Saturation field of competing exchange on the breathing kagome lattice, J = (−1, 1)

Spins 1/2 sit on the infinite breathing kagome lattice. Its 2D cell has three sites (A1 to A3), and A2(1,−1) is A2 shifted by (1,−1) cells. Each cell's six bonds form two symmetry classes:
class 1, J₁ = −1: A1–A2, A1–A3, A2–A3 (making triangles)
class 2, J₂ = 1: A1–A2(1,−1), A1–A3(0,−1), A2–A3(−1,0) (making triangles)
H = Σ J Sᵢ·Sⱼ − h Σ Sᶻᵢ counts each bond once, with ħ = 1. Bound h*, the least h at which the fully polarized state is a ground state.

Bounds are rounded outwards (lower ones down, upper ones up), and a tiny safety margin can shift even round values. Gaps come from the printed bounds.

Let p₁, p₂ average the singlet projector Π = 1/4 − S·S by class, and n average ν = 1/2 − Sᶻ. A cell's energy exceeds the polarized state's by 3p₁ − 3p₂ + 3hn. Since 0 ≤ Πᵢⱼ ≤ νᵢ + νⱼ, and the antiferromagnetic couplings sum to 2 at A1, h* ≤ 2.

Give a magnon, or one flipped spin, the amplitudes u = 7, 5, 5 on A1, A2, A3, changing sign with each step along the second axis. A bond's Π is then (Δu)²/2, and by class Σ(Δu)² is 2 × 2² = 8 and 2 × 12² = 288. So h* ≥ (−8 + 288)/(2 × 99) = 140/99 > 1.414.

This optimized state lies below the polarized one for h under its entry, by interval arithmetic.
state | h* ≥
one magnon, with Bloch phases (120°, −120°) per cell | 1.500
A search for compact bound states of two, three or four magnons found none that beats one magnon.

Spread the coefficients of 3p₁ − 3p₂ + 3hn over a cluster to make an operator W, perhaps with added terms whose weights cancel over equivalent places. If W ≥ 0, then summing its symmetry copies shows that no state lies below the polarized one, so h* ≤ h. Here is one of 12 clusters tried with tuned weights, the best trade-off of bound and simplicity in its size range:
I, A1 with its four neighbours: A1, A2, A3, A3(0,−1), A2(1,−1)
The table has the best h at which a search by Newton's method certified each, to 0.001, with the number of free weights in brackets.
cluster | sites | equal weights | tuned weights | added pair terms | added three-site terms | gap relative to 1.500 | seconds
I | 5 | 2.501 | 1.501 (4) | 1.501 (8) | 1.501 (10) | 0.067% | 0.2

At h = 1.51, number the sites of I from 1 to 5 and share out these weights evenly:
Π, class 1, total 3: 2.1 over 1–2, 1–3; 0.9 over 2–3
Π, class 2, total −3: −2 over 1–4, 1–5; −1 over 4–5
ν, total 4.53: 1.5 over 1; 0 over 2, 3; 3.03 over 4, 5
With 1 to 5 flipped spins, W's lowest levels are 0.0021, 0.074, 0.20, 1.5, 4.5. Interval Cholesky factorization proves W ≥ 0.0021 outside the polarized state, where it vanishes, so h* ≤ 1.51. The table's 1.501 comes from a separate certificate at that h, with the weights tuned to seven decimals.

The best upper bound is the table's entry for I with tuned weights, whose certificate isn't printed. So 1.500 ≤ h* ≤ 1.501. The two sides are only 0.001 apart.